Blume–Emery–Griffiths model on the square bilayer, with J₁, J₁′, K₁, h and D

The infinite square bilayer consists of the integer points (x, y, z) with z = 0 or 1, with metric R² = x² + y² + z². Each site has a spin S = 0 or ±1, and H = Σ J SᵢSⱼ + Σ K Sᵢ²Sⱼ² + Σ D Sᵢ² − Σ h Sᵢ, counting each pair once, with couplings labelled by symmetry class.

class | R² | example | pairs per site
1 | 1 | (0,0,0) to (1,0,0), Δz = 0 | 2
1′ | 1 | (0,0,0) to (0,0,1), Δz = ±1 | 1/2

Bound the ground-state energy per site, E₀, for (J₁, J₁′, K₁, h, D) = (3, −2, 2, 14, 1), (3, 3, 3, 4, 1), (6, −2, 5, 1, 6) and (6, −5, 1, 4, 2).

With spatial averages M = ⟨S⟩, Q = ⟨S²⟩, C = ⟨SᵢSⱼ⟩ and X = ⟨Sᵢ²Sⱼ²⟩, the energy per site is E = 2J₁C₁ + (1/2)J₁′C₁′ + 2K₁X₁ − hM + DQ. An inequality that holds in every state of a small cluster can be averaged over all the cluster's symmetry images. That makes it a linear constraint on these moments in any configuration, periodic or not. Below, a, b, c, … are the values on a cluster's sites, in order, and brackets give the classes of their pairs. Each step adds a constraint that the last optimum violates, and minimizes E again. The steps were picked from a wider search, with the final certificate known.

For (3, −2, 2, 14, 1), E = −14M + Q + 6C₁ − C₁′ + 4X₁. Term by term, E ≥ −21 at the moments (M, Q, C₁, C₁′, X₁) = (1, 0, −1, 1, 0).
On the site a (0,0,0), the integer N = a has ⟨N⟩ = M and ⟨N²⟩ = Q, so N(N−1) ≥ 0 gives L₁ = −M + Q ≥ 0. It was −1 at the last optimum; now linear programming gives E ≥ −20 at (1, 1, −1, 1, 0).
On (0,0,0), (1,0,0) [in class 1], (a+b−1)(a+b−2) ≥ 0 gives L₂ = 1 − 3M + Q + C₁ ≥ 0. It was −2; now E ≥ −32/3 at (1/3, 1, −1, 1, 0).
On the sites of L₂, (a+b)(a+b−1) ≥ 0 gives L₃ = −M + Q + C₁ ≥ 0. It was −1/3; now E ≥ −10 at (1/2, 1, −1/2, 1, 0).
On the sites of L₂, −a² − b² + a²b² ≥ −1 in all 3² states, so L₄ = 1 − 2Q + X₁ ≥ 0. It was −1; now E ≥ −15/2 at (1/2, 1/2, 0, 1, 0).
On (0,0,0), (0,0,1) [in class 1′], (a−b)(a−b−1) ≥ 0 gives L₅ = Q − C₁′ ≥ 0. It was −1/2; now E ≥ −7 at (1/2, 1/2, 0, 1/2, 0).
The certificate is E + 7 = 2L₁ + 3L₂ + 3L₃ + 4L₄ + L₅, in which no term is negative. From above, a search of periodic cells suggests S = +1 where x + y ≡ 0 mod 2; otherwise S = 0 (4-site cell). Per cell SᵢSⱼ sums to 0 over 8 and 1 over 2 pairs, which matches the optimum, so E₀ = −7.
Relative to the ordering energy (a uniformly random configuration’s energy minus this one’s), 22/9 + 7 = 85/9, the gap went 148%, 138%, 39%, 32%, 5.3%, 0, and dropping one constraint reopens it to 32% (L₂), 14% (L₃), 32% (L₄) or 5.3% (L₅). Dropping just L₁ costs nothing. For general couplings the multipliers are (J₁′ + 8K₁ + 2D − 4J₁)/2 on L₁, (2h − J₁′ − 8K₁ − 2D)/4 on L₂, (8J₁ + J₁′ + 8K₁ − 2h + 2D)/4 on L₃, 2K₁ on L₄ and −J₁′/2 on L₅. Varying h alone, the proof holds for 8 ≤ h ≤ 20. Above 20 the structure is beaten by S = +1 everywhere, with moments (1, 1, 1, 1, 1).

For (3, 3, 3, 4, 1), E = −4M + Q + 6C₁ + (3/2)C₁′ + 6X₁. With L₁ to L₅, E ≥ −5 at (−1/2, 1/2, −1, −1, 0).
On the sites of L₂, ab + a²b² ≥ 0 in all 3² states, so L₆ = C₁ + X₁ ≥ 0. It was −1; now E ≥ −3 at (1/2, 1/2, 0, −1, 0).
On the sites of L₅, (a+b)(a+b−1) ≥ 0 gives L₇ = −M + Q + C₁′ ≥ 0. It was −1; now E ≥ −3/2 at (1/2, 1/2, 0, 0, 0).
The certificate is E + 3/2 = (5/2)L₃ + (3/2)L₄ + (7/2)L₆ + (3/2)L₇ + X₁. Take S = +1 where x + y + z ≡ 0 mod 2; otherwise S = 0 (4-site cell). Per cell SᵢSⱼ sums to 0 over 8 and 0 over 2 pairs, which matches the optimum, so E₀ = −3/2.
Relative to the ordering energy, 10/3 + 3/2 = 29/6, the gap went 72%, 31%, 0, and dropping one constraint reopens it to 14% (L₄), 72% (L₆) or 31% (L₇). Dropping just L₃ costs nothing. The simpler choice of S = 0 everywhere has moments (0, 0, 0, 0, 0), so the certificate's nonzero term is L₄ = 1, and it lies (3/2)·1 = 3/2 above the lower bound.

For (6, −2, 5, 1, 6), E = −M + 6Q + 12C₁ − C₁′ + 10X₁. With L₁ to L₇, E ≥ −1 at (−1, 0, −1, 0, 1).
On the sites of L₂, (a+b)(a+b+1) ≥ 0 gives L₈ = M + Q + C₁ ≥ 0. It was −2; now E ≥ 0 at (0, 0, 0, 0, 0).
The certificate is E = 3L₃ + L₅ + 7L₆ + 2L₈ + 3X₁. Take S = 0 everywhere. Per cell SᵢSⱼ sums to 0 over 4 and 0 over 1 pairs, which matches the optimum, so E₀ = 0.
Relative to the ordering energy, 76/9, the gap went 12%, 0, and dropping one constraint reopens it to 12% (L₅), 41% (L₆) or 12% (L₈). Dropping just L₃ costs nothing. As M = −(1/2)L₃ + (1/2)L₈, any configuration within ε of E₀ has −(1/6)ε ≤ M ≤ (1/4)ε.

For (6, −5, 1, 4, 2), E = −4M + 2Q + 12C₁ − (5/2)C₁′ + 2X₁. With L₁ to L₈, E ≥ −21/2 at (0, 1, −1, 1, 1).
The certificate is E + 21/2 = 4L₃ + L₄ + L₆ + 7(1 + C₁) + (5/2)(1 − C₁′). Take S = −1 where x + y ≡ 0 mod 2; otherwise S = +1 (4-site cell). Per cell SᵢSⱼ sums to −8 over 8 and 2 over 2 pairs, which matches the optimum, so E₀ = −21/2.
Relative to the ordering energy, 20/9 + 21/2 = 229/18, dropping one constraint reopens the gap to 10% (L₃). Dropping just L₄ or L₆ costs nothing. For general couplings the multipliers are h on L₃, (h − D)/2 on L₄, (4K₁ − h + D)/2 on L₆, (4J₁ − 4K₁ − h − D)/2 on (1 + C₁) and −J₁′/2 on (1 − C₁′). Varying h alone, the proof holds for 2 ≤ h ≤ 6.

The searches whose results were kept took 0.2 s.